Bound states of a waveguide link with two leads

· A ·
← B C
· · ↓

The lettered columns are 1 and 1 wide, and the rows, from the top, 2 and 2 high. Each arrow continues its row or column to infinity. With hard walls, bound the eigenvalues λₙ of −∇² below the continuum.

Bounds are rounded outwards (lower ones down, upper ones up).

The leads are 1 and 2 wide, so the continuum's edge is π²/4 = 2.467401. Cutting off the leads and separating these pieces, with Neumann conditions on all sides that aren't entirely wall, can only lower any level that lies below the edge:

piece | size | hard on | levels/π²
A | 1×2 | left, right, top | too high: 1 + (1/4)² = 17/16
BC | 2×2 | right | (1/4)² + 0 = 1/16; too high: (1/4)² + (1/2)² = 5/16

With one value below 1/4, at most one level lies there. Hard walls around BC give 1/2, too high to show binding.

Hersch's method gives each shared border its own number p, and adds p∫ψ² over that border to the energy on one side and −p∫ψ² on the other, which changes nothing in total. Each rectangle then separates into intervals with these Robin coefficients at their ends (∞ at walls, 0 at leads), and the lettered part's energy is at least the lowest rectangle's level. The table gives each interval's two coefficients and its ground state, with rounded constants and coordinates measured within the rectangle, and adds up the exact levels, each rounded down.

cell | x ends: ground state | y ends: ground state | level ≥
A | (∞, ∞): sin(πx) | (−2.77, ∞): sinh(2.77(2−y)) | 9.869 − 7.673 = 2.196
B | (0, 0.42): cos(0.606x) | (∞, 2.77): sin(1.34y) | 0.367 + 1.808 = 2.175
C | (−0.42, ∞): sin(1.25(1−x)) | (0, ∞): cos(πy/4) | 1.551 + 0.616 = 2.167

The lowest is 2.167, which is below the edge and decides nothing.

Cut each lead off. A hard wall at the cut raises the levels. A Robin wall with the coefficient κ = √(t − ε), where t is that lead's threshold, can only lower any level that lies below the energy ε. With ε at the edge, finite elements (Lehmann–Goerisch from below, Ritz from above) bracket the count:

lead kept, in widths | Robin levels ≥ | hard levels ≤ | count | time
0 | 2.628 | 4.700 | 0 | 0.7 s
1/2 | 2.566 | 3.216 | 0 | 0.3 s
3/2 | 2.511 | 2.712 | 0 | 0.4 s

So no level lies below the edge.